Magnetization steps of spins 1/2 on an elongated hexagonal bipyramid

All 14 sites have spin s = 1/2. H = Σ J Sᵢ·Sⱼ over 30 bonds:
J = 1 on the path 1–2–…–6, the path 7–8–…–12, 1–6, 1–7, 1–13, 2–8, 2–13, 3–9, 3–13, 4–10, 4–13, 5–11, 5–13, 6–12, 6–13, 7–12, 7–14, 8–14, 9–14, 10–14, 11–14, 12–14
Bound the lowest energy E(S) of each total spin. With M the total Sᶻ, which M are provably the ground state's in H − hM?

Bounds on E(S) are rounded outwards (lower ones down, upper ones up), and the largest ε is rounded up. Gaps, steps and percentages come from the printed numbers.

The polarized state has E(7) = 30×0.25 = 7.5. A magnon Σ uᵢS⁻ᵢ lowers this by ε if εuᵢ = Σⱼ J sⱼ(uᵢ − uⱼ). Here Σⱼ J sⱼ is 2 on {1…12} and 3 on {13,14}, which leads to ε(ε − 1)²(ε − 2)⁴(ε − 5/2)(ε − 3)²(ε − 7/2)²(ε² − (9/2)ε + 3) = 0. The largest ε is the top root of ε² − (9/2)ε + 3, just under 3.6862. Magnons are bosons whose hard cores and SᶻSᶻ repulsion (J > 0) only raise the energy, so E(7 − k) ≥ 7.5 − 3.6862k, and ε is the saturation field.

For S = 5, split H − (93/22)M into solvable pieces and their symmetry images, whose minima add up to a lower bound. S(A) sums the spins on the sites A, and a ⊗ b → c gives the sizes of two spins and of their sum. M′ is a piece's own M:
  (2/11) S₁·S₂ − (2/11)M′ is least at 1/2 ⊗ 1/2 → 0: (2/11)×(−3/4) − (2/11)×0 = −3/22 [12 images]
  (2/11) S₁₃·S(1,2,4,5) − (5/11)M′ is least at 1/2 ⊗ 2 → 3/2: (2/11)×(−3/2) − (5/11)×(3/2) = −21/22 [6 images]
  (7/44) S(1,2,13)² − (21/44)M′ is least at spin 1/2: (7/44)×(3/4) − (21/44)×(1/2) = −21/176 [12 images]
  (1/2) S(1,8)·S(2,7) − M′ is least at 1 ⊗ 1 → 1: (1/2)×(−1) − 1×1 = −3/2 [6 images]
Bonds in several pieces get their full J: 1/2 + 7/22 + 2/11 = 1 on 1–2; 2×1/2 = 1 on 1–7; 2×7/22 + 2×2/11 = 1 on 1–13 (and bonds equivalent by symmetry). The pieces' fields total 2×1 + 2×21/44 + 2×5/11 + 2×2/11 = 93/22 on 1…12; 6×21/44 + 3×5/11 = 93/22 on 13, 14. Subtract the squares' s(s+1) terms, 189/44. The sum is −12×3/22 − 6×21/22 − 12×21/176 − 6×3/2 − 189/44 = −243/11, so at M = S, E(S) ≥ −243/11 + (93/22)S.

A moment bound minimizes ⟨H⟩ requiring only ⟨O†O⟩ ≥ 0 for spin polynomials O of a given degree (at degree 3, scalars and vectors on connected sites), and that S² acts as S(S+1) in the moments used. From degree 2 it also uses two facts about a sector's lowest state: ⟨[H, Sᵢ·Sⱼ×Sₖ]⟩ = 0, and ⟨[O, [H, O]]⟩ ≥ 0 for O = Σ c Sᵢ·Sⱼ. At S = 5 the sizes are 10 (<0.1 s), 180 (0.3 s) and 1067 (2 s) moments. Certified bounds on E(S), with the pieces retuned for each S:
S | multiplets | magnons ≥ | pieces ≥ | degree 1 ≥ | degree 2 ≥ | degree 3 ≥ | trial ≤
6 | 13 | 3.813 | 3.272 | −4.126 | 3.731 | 3.813 | 3.814
5 | 77 | 0.127 | −0.955 | −7.126 | 0.235 | 0.304 | 0.306
4 | 273 | −3.559 | −4.375 | −9.626 | −2.485 | −2.314 | −2.192
3 | 637 | −7.245 | −7.500 | −11.626 | −4.726 | −4.593 | −4.438
2 | 1001 | −10.931 | −9.000 | −13.126 | −6.423 | −6.304 | −6.101
1 | 1001 | −14.618 | −10.500 | −14.126 | −7.548 | −7.417 | −7.314
0 | 429 | −18.304 | −10.500 | −14.626 | −8.023 | −7.852 | −7.822

Relative to the spectrum's width, about 7.5 + 7.822 = 15.322, the worst gaps to the trial energies are 68% for magnons (at S = 0), 21% for pieces (at S = 1), 52% for degree 1 (at S = 6), 2.1% for degree 2 (at S = 2) and 1.3% for degree 3 (at S = 2).

M = S is lowest wherever its trial energy − hS is below the lower bound − hS′ of every other spin S′. That proves these steps below saturation:
  M = 0 between h = 0 and −7.417 + 7.822 = 0.405
  M = 1 between h = −7.314 + 7.852 = 0.538 and −6.304 + 7.314 = 1.01
  M = 2 between h = −6.101 + 7.417 = 1.316 and −4.593 + 6.101 = 1.508
  M = 3 between h = −4.438 + 6.304 = 1.866 and −2.314 + 4.438 = 2.124
  M = 4 between h = −2.192 + 4.593 = 2.401 and 0.304 + 2.192 = 2.496
  M = 5 between h = 0.306 + 2.314 = 2.62 and 3.813 − 0.306 = 3.507
  M = 6 between h = 3.814 − 0.304 = 3.51 and 7.5 − 3.814 = 3.686
The widest of these, at 5/7 of the full M, spans 24% of the saturation field.